A lower bound worked in full for the nitrate ion (NO₃⁻) with N–O1 at 1.8 Å, (4e, 4o)

The model geometry is planar D3h, with these bond lengths in Å: each N–O 1.24. From there N–O1 is set to 1.8 Å, the pieces moving rigidly. H is the Coulomb Hamiltonian of 4 electrons in the 4 natural orbitals of a ¹A₁ CASSCF/def2-SVP solution, with 14 inner orbitals (7 a₁, 2 b₁, 5 b₂) kept full.

Orbitals (C2v labels; main atomic weights):
1 (a₁): σ(N–O1); N 2p 37%, O1 2p 34%
2 (a₂): nonbonding π; O2/O3 2p 99%
3 (b₁): π*(N–O2, N–O3); O2/O3 2p 48%, N 2p 46%
4 (a₁): σ*(N–O1); O1 2p 63%, N 2p 19%

With E_pq = Σ_σ a†_pσ a_qσ, and leaving out the constant energy of the nuclei and inner orbitals, H = Σ h_pq E_pq + ½ Σ (pq|rs)(E_pq E_rs − δ_qr E_ps). The integrals below, rounded to whole millihartrees (mEh), define this finite model, whose lower bounds say nothing about the continuum. Those not related to them by permutation symmetry are zero.
h₁₁ = −1474, h₂₂ = −1341, h₃₃ = −1145, h₄₄ = −1010, h₁₄ = 247
(11|11) = 564, (22|22) = 509, (33|33) = 516, (44|44) = 633, (11|22) = 300, (11|33) = 389, (11|44) = 565, (22|33) = 478, (22|44) = 267, (33|44) = 350
(12|12) = 2, (13|13) = 21, (14|14) = 202, (23|23) = 169, (24|24) = 1, (34|34) = 11
(11|14) = −63, (12|24) = −1, (13|34) = −14, (14|22) = −79, (14|33) = −119, (14|44) = 21

Enclose its lowest singlet energy E by a trial state and a certificate short enough to check.

Energy bounds are rounded outwards (lower ones down, upper ones up), and floors on eigenvalues and the certificate's constant are rounded down. Gaps come from the printed energies.

The determinant Φ with occupations |2200⟩ has E₀ = 2h₁₁ + 2h₂₂ + (11|11) + (22|22) + 4(11|22) − 2(12|12) = −3361. These orthogonal functions have its spin:
E₄₁²Φ/2, with coupling to Φ (14|14) = 202, lies −2h₁₁ + 2h₄₄ − (11|11) + (44|44) − 4(11|22) + 4(22|44) + 2(12|12) − 2(24|24) = 867 above it
E₃₂²Φ/2, with coupling to Φ (23|23) = 169, lies −2h₂₂ + 2h₃₃ − (22|22) + (33|33) − 4(11|22) + 4(11|33) + 2(12|12) − 2(13|13) = 717 above it
E₃₁²E₄₂²Φ/4, with coupling to Φ 0
On Φ and these, H − E₀ has the lower triangle [0; 202, 867; 169, 0, 717; 0, 169, 202, 1578]. The coefficients 1, −0.22, −0.22, 0.05 give E ≤ −3361 − 90.7914/1.0993 ≤ −3443.59. Full CI, which is numerically exact, gives E ≤ −3444.051, so the correlation energy E₀ − E is 83.051 mEh.

On 4 electrons, H is a sum over pairs of K = (h + h′)/3 + v, where h and h′ act on the pair's two electrons and v is their repulsion. A singlet has on average 3 singlet and 3 triplet pairs. Each costs at least K's lowest eigenvalue for its spin (the D condition). The normalized pair 11 has 2×(−1474)/3 + 564 = −418.7, and 12 has (−1474 − 1341)/3 + 300 ± 2. Here are K's blocks, as rounded lower triangles, each with a floor on its eigenvalues that was proved by exact elimination.
Singlet 11, 14, 22, 33, 44: [−418.7; 27.3, −61.0; 2.0, −1.4, −385.0; 21.0, −19.8, 169.0, −247.3; 202.0, 146.1, 1.0, 11.0, −40.3] ≥ −512.2
Singlet 12, 24: [−636.3; 2.3, −515.7] ≥ −636.4
Singlet 13, 34: [−463.0; −50.7, −357.3] ≥ −483.4
Singlet 23: at least −181.7
Triplet 12, 24: [−640.3; −4.3, −517.7] ≥ −640.5
Triplet 13, 34: [−505.0; 22.7, −379.3] ≥ −509.0
Triplet 14: −465.0
Triplet 23: at least −519.7
So E ≥ −3×636.4 − 3×640.5 = −3830.7, a gap of 466% of the correlation energy.

Holes give the Q condition. The full shell has the Fock elements F₁₁ = −1474 + 564 + 2×300 − 2 + 2×389 − 21 + 2×565 − 202 = 1373, F₂₂ = −1341 + 509 + 2×300 − 2 + 2×478 − 169 + 2×267 − 1 = 1086, F₃₃ = −1145 + 516 + 2×389 − 21 + 2×478 − 169 + 2×350 − 11 = 1604, F₄₄ = −1010 + 633 + 2×565 − 202 + 2×267 − 1 + 2×350 − 11 = 1773 and F₁₄ = −176, and the energy tr(h + F) = 866. Its 4 holes have −F for h and the same repulsion, and form 3 singlet and 3 triplet pairs.
Singlet 11, 14, 22, 33, 44: [−351.3; −6.1, −281.7; 2.0, −1.4, −215.0; 21.0, −19.8, 169.0, −553.3; 202.0, 112.7, 1.0, 11.0, −549.0] ≥ −699.0
Singlet 12, 24: [−517.7; −21.3, −685.0] ≥ −687.7
Singlet 13, 34: [−582.3; −74.3, −764.7] ≥ −791.2
Singlet 23: at least −249.7
Triplet 12, 24: [−521.7; 19.3, −687.0] ≥ −689.3
Triplet 13, 34: [−624.3; 46.3, −786.7] ≥ −799.0
Triplet 14: at least −685.7
Triplet 23: at least −587.7
So E ≥ 866 − 3×791.2 − 3×799.0 = −3904.6, a gap of 555%.

Subtracting squares first does better. Let γ_pq = ⟨E_pq⟩ and Γ_pq,rs = Σ_στ ⟨a†_pσ a†_qτ a_sτ a_rσ⟩ = Γ_qp,sr = Γ_rs,pq in a real state, so that ⟨H⟩ = Σ h_pq γ_pq + ½ Σ (pr|qs) Γ_pq,rs. ‖B‖² is ⟨B†B⟩ summed over any spin components, P†_pq = a†_p↑a†_q↓ + a†_q↑a†_p↓ (one term if p = q), and σ_pq = a†_p σ a_q with Pauli's matrices.
s₁ = ‖P†₂₂ + 0.24P†₃₃ + 0.01P†₁₁‖² = 1.0577 − 0.0001γ₁₁ − γ₂₂ − 0.0576γ₃₃ + 0.00005Γ₁₁,₁₁ + 0.5Γ₂₂,₂₂ + 0.0288Γ₃₃,₃₃ + 0.01Γ₁₁,₂₂ + 0.0024Γ₁₁,₃₃ + 0.24Γ₂₂,₃₃
s₂ = ‖P†₁₁ + 0.22P†₄₄ + 0.04P†₃₃ − 0.02P†₂₂‖² = 1.0504 − γ₁₁ − 0.0004γ₂₂ − 0.0016γ₃₃ − 0.0484γ₄₄ + 0.5Γ₁₁,₁₁ + 0.0002Γ₂₂,₂₂ + 0.0008Γ₃₃,₃₃ + 0.0242Γ₄₄,₄₄ − 0.02Γ₁₁,₂₂ + 0.04Γ₁₁,₃₃ + 0.22Γ₁₁,₄₄ − 0.0008Γ₂₂,₃₃ − 0.0044Γ₂₂,₄₄ + 0.0088Γ₃₃,₄₄
s₃ = ‖E₁₄ + 0.22E₄₁ − 0.13E₃₃‖² = 0.0484γ₁₁ + 0.0169γ₃₃ + γ₄₄ + 1.0484Γ₁₄,₄₁ + 0.0169Γ₃₃,₃₃ + 0.44Γ₁₁,₄₄ − 0.3172Γ₁₃,₄₃
s₄ = ‖σ₂₂ + 0.06σ₁₁ + 0.06σ₄₄‖² = 0.0108γ₁₁ + 3γ₂₂ + 0.0108γ₄₄ − 0.0108Γ₁₁,₁₁ − 0.12Γ₁₂,₁₂ − 0.24Γ₁₂,₂₁ − 0.0072Γ₁₄,₁₄ − 0.0144Γ₁₄,₄₁ − 3Γ₂₂,₂₂ − 0.12Γ₂₄,₂₄ − 0.24Γ₂₄,₄₂ − 0.0108Γ₄₄,₄₄
s₅ = ‖σ₁₁ + 0.26σ₄₄ − 0.07σ₂₂‖² = 3γ₁₁ + 0.0147γ₂₂ + 0.2028γ₄₄ − 3Γ₁₁,₁₁ + 0.14Γ₁₂,₁₂ + 0.28Γ₁₂,₂₁ − 0.52Γ₁₄,₁₄ − 1.04Γ₁₄,₄₁ − 0.0147Γ₂₂,₂₂ + 0.0364Γ₂₄,₂₄ + 0.0728Γ₂₄,₄₂ − 0.2028Γ₄₄,₄₄
s₆ = ‖P†₁₄ − 0.9P†₁₁ − 0.23P†₄₄‖² = 2.8629 − 1.81γ₁₁ − 1.0529γ₄₄ + 2.26γ₁₄ + 0.405Γ₁₁,₁₁ + Γ₁₄,₁₄ + Γ₁₄,₄₁ + 0.02645Γ₄₄,₄₄ − 1.8Γ₁₁,₁₄ + 0.207Γ₁₁,₄₄ − 0.46Γ₁₄,₄₄

In ⟨H⟩ − 551.3s₁ − 283s₂ − 166s₃ − 39.6s₄ − 27.4s₅ − 11.5s₆, these coefficients change:
constant: −1.0577×551.3 − 1.0504×283 − 2.8629×11.5 ≥ −913.3
γ₁₁: −1474 + 0.0001×551.3 + 283 − 0.0484×166 − 0.0108×39.6 − 3×27.4 + 1.81×11.5 ≈ −1260.79
γ₂₂: −1341 + 551.3 + 0.0004×283 − 3×39.6 − 0.0147×27.4 ≈ −908.79
γ₃₃: −1145 + 0.0576×551.3 + 0.0016×283 − 0.0169×166 ≈ −1115.6
γ₄₄: −1010 + 0.0484×283 − 166 − 0.0108×39.6 − 0.2028×27.4 + 1.0529×11.5 ≈ −1156.18
γ₁₄: 494 − 2.26×11.5 = 468.01
Γ₁₁,₁₁: 282 − 0.00005×551.3 − 0.5×283 + 0.0108×39.6 + 3×27.4 − 0.405×11.5 ≈ 218.44
Γ₁₂,₁₂: 300 + 0.12×39.6 − 0.14×27.4 ≈ 300.92
Γ₁₂,₂₁: 2 + 0.24×39.6 − 0.28×27.4 ≈ 3.83
Γ₁₄,₁₄: 565 + 0.0072×39.6 + 0.52×27.4 − 11.5 ≈ 568.03
Γ₁₄,₄₁: 202 − 1.0484×166 + 0.0144×39.6 + 1.04×27.4 − 11.5 ≈ 45.53
Γ₂₂,₂₂: 254.5 − 0.5×551.3 − 0.0002×283 + 3×39.6 + 0.0147×27.4 ≈ 98
Γ₂₄,₂₄: 267 + 0.12×39.6 − 0.0364×27.4 ≈ 270.75
Γ₂₄,₄₂: 1 + 0.24×39.6 − 0.0728×27.4 ≈ 8.51
Γ₃₃,₃₃: 258 − 0.0288×551.3 − 0.0008×283 − 0.0169×166 ≈ 239.09
Γ₄₄,₄₄: 316.5 − 0.0242×283 + 0.0108×39.6 + 0.2028×27.4 − 0.02645×11.5 ≈ 315.33
Γ₁₁,₁₄: −126 + 1.8×11.5 = −105.3
Γ₁₁,₂₂: 2 − 0.01×551.3 + 0.02×283 ≈ 2.15
Γ₁₁,₃₃: 21 − 0.0024×551.3 − 0.04×283 ≈ 8.36
Γ₁₁,₄₄: 202 − 0.22×283 − 0.44×166 − 0.207×11.5 ≈ 64.32
Γ₁₃,₄₃: −238 + 0.3172×166 ≈ −185.34
Γ₁₄,₄₄: 42 + 0.46×11.5 = 47.29
Γ₂₂,₃₃: 169 − 0.24×551.3 + 0.0008×283 ≈ 36.91
Γ₂₂,₄₄: 1 + 0.0044×283 ≈ 2.25
Γ₃₃,₄₄: 11 − 0.0088×283 ≈ 8.51
Sharing each, unrounded, among its equal moments gives new integrals, and a new K.
Singlet 11, 14, 22, 33, 44: [−403.64; 35.85, −192.09; 2.15, −1.41, −409.87; 8.36, −19.80, 36.91, −265.55; 64.32, 143.75, 2.25, 8.51, −140.12] ≥ −418.85
Singlet 12, 24: [−418.45; −2.00, −409.06] ≥ −418.86
Singlet 13, 34: [−382.13; −28.67, −396.26] ≥ −418.73
Singlet 23: at least −27.80
Triplet 12, 24: [−426.11; 0.00, −426.08] ≥ −426.11
Triplet 13, 34: [−424.13; 0.67, −418.26] ≥ −424.21
Triplet 14: at least −283.16
Triplet 23: at least −365.80
So E ≥ −913.3 − 3×418.86 − 3×426.11 = −3448.21, a gap of 5.0%, and with the short trial state −3448.21 ≤ E ≤ −3443.59.

What each square buys, with the weights optimized afresh each time:
square | E ≥ with those up to it | E ≥ with all but it
s₁ | −3520.1 | −3546.0
s₂ | −3504.9 | −3479.8
s₃ | −3486.7 | −3465.1
s₄ | −3470.4 | −3486.1
s₅ | −3454.7 | −3466.1
s₆ | −3448.2 | −3454.7

A semidefinite program over all squares of aa, a†a† and a†a (DQG) certifies −3444.656 (a gap of 0.73%, in 0.02 s). Adding T1 and T2′, the sums of two squares of cubic operators whose three-electron terms cancel, gives −3444.053 (within 0.002 mEh).